Density-matrix conditions for a complete bipartite graph of 3 and 4 sites in the Hubbard model

The seven sites have one orbital each, and the 12 bonds are 3–4, 1–4, 1–5, 1–6, 1–7, 2–4, 2–5, 2–6, 2–7, 3–5, 3–6 and 3–7. The Hamiltonian is H = −t Σ hᵢⱼ + U Σ nᵢ↑nᵢ↓, where hᵢⱼ = Σσ (c†ᵢσ cⱼσ + h.c.) hops along a bond. Here t = 1 and U = 8, so energies are in units of t.

We bound E₀, the lowest energy of this finite lattice model with seven electrons and any spin, by minimizing ⟨H⟩ under conditions that every two-electron density matrix obeys. The dual solutions are verified in interval arithmetic.

Bounds are rounded outwards (lower ones down, upper ones up). Gaps, gains and their percentages come from the printed numbers.

The one-electron levels are ±3.464 and 0 (five times), so seven free electrons leave an open shell, with five in the five orbitals at 0. The best determinant found gives E₀ ≤ −2.660 and a Lanczos vector of spin 1/2 over 1225 determinants gives E₀ ≤ −3.005, a correlation energy of 0.345.

Averaged over spin rotations and the 144 permutations of the sites that preserve H, the one- and two-electron density matrices have 44 distinct entries, which fix ⟨H⟩ and are tied by ⟨Σnᵢ⟩ = 7 and ⟨c†c(Σnᵢ − 7)⟩ = 0. Condition D asks for ⟨A†A⟩ ≥ 0 for every combination A of products cc, which gives blocks of 28 singlet and 21 triplet pairs. Alone, it lets all 21 electron pairs take the ground state of two electrons with the one-body terms divided by 6. That energy is at least −0.9937 for a singlet and −0.5774 for a triplet, so E₀ ≥ 21×(−0.9937) = −20.8677. This puts 6.18 electrons in one orbital.

Q does the same for c†c†, and G for c†c less a constant, with 49 charge and 49 spin operators. T1 and T2 ask for ⟨A†A + AA†⟩ ≥ 0 with A made of ccc or of c†cc, in which three-electron terms cancel; T2 has 343 spin-½ and 147 spin-3/2 operators. Symmetry splits the blocks further.

conditions | largest block | seconds | E₀ ≥ | gap/correlation energy
DQ | 10 | 0.04 | −3.868 | 250%
DG | 13 | 0.06 | −3.274 | 78%
DQG | 13 | 0.07 | −3.241 | 68%
DQG + T1 | 22 | 0.1 | −3.158 | 44%
DQG + T2 terms within a bond | 15 | 0.1 | −3.241 | 68%
DQG + T2 terms on any two sites | 33 | 0.1 | −3.120 | 33%
DQG + T1 + T2 | 69 | 0.5 | −3.040 | 10%
DQG at Sᶻ = ½, without the spin average | 25 | 0.2 | −3.167 | 47%

The optima found violate the missing conditions by these lowest eigenvalues, for A with a unit vector of coefficients over distinct products of spin orbitals.

optimum | Q (singlet, triplet) | G (charge, spin) | T1 (spin ½, 3/2) | T2 (spin ½, 3/2)
D | −2.2, −2.2 | −2.1, −15 | −2.3, −2.3 | −15, −15
DQ | imposed | −0.68, −0.38 | −0.22, −0.11 | −0.65, −0.40
DG | −0.066, ≥ 0 | imposed | −0.085, −0.017 | −0.10, −0.063
DQG | imposed | imposed | −0.022, −0.018 | −0.050, −0.060
DQG + T1 | imposed | imposed | imposed | −0.031, −0.034

A most violated T2 operator at the DQG optimum has 0%, 31% and 69% of its weight on one, two and three sites. Of the 0.201 that T1 and T2 gain together, T1 alone brings 41% and T2 within bonds 0%. Taking one block out of DQG lowers its unrounded bound by 0.373 for G's spin block, 0.191 for G's charge block, 0.033 for D's singlets and 0.033 for Q's singlets, and by under 0.001 for D's triplets or Q's triplets. Some of the uncertified optimal moments compare with the symmetry-averaged trial state's as follows.

moment | DQ | DQG | all five | trial state
⟨n₁↑n₁↓⟩ | 0.030 | 0.039 | 0.042 | 0.041
⟨n₄↑n₄↓⟩ | 0.026 | 0.031 | 0.033 | 0.032
⟨h₁₄⟩ | 0.453 | 0.430 | 0.426 | 0.419
⟨S₁·S₄⟩ | −0.388 | −0.289 | −0.322 | −0.333
natural occupation 3 | 1.000 | 1.000 | 0.999 | 1.000
natural occupation 4 | 1.000 | 1.000 | 0.999 | 1.000
natural occupation 5 | 1.000 | 1.000 | 0.999 | 1.000

As the electron number N varies, the first three rungs give these lower bounds.

N | best determinant | trial spin | E₀ ≤ | DQ | DG | DQG | last gap/correlation energy
3 | −5.300 | 1/2 | −5.956 | −6.671 | −6.159 | −6.159 | 31%
4 | −4.985 | 0 | −5.642 | −6.595 | −5.982 | −5.980 | 51%
5 | −4.447 | 1/2 | −5.094 | −6.307 | −5.747 | −5.731 | 98%
6 | −3.654 | 1 | −4.131 | −5.667 | −5.236 | −5.178 | 219%
7 | −2.660 | 1/2 | −3.005 | −3.868 | −3.274 | −3.241 | 68%
8 | 4.346 | 1 | 3.869 | 2.333 | 1.250 | 2.822 | 219%
9 | 11.553 | 1/2 | 10.906 | 9.693 | 7.066 | 10.269 | 98%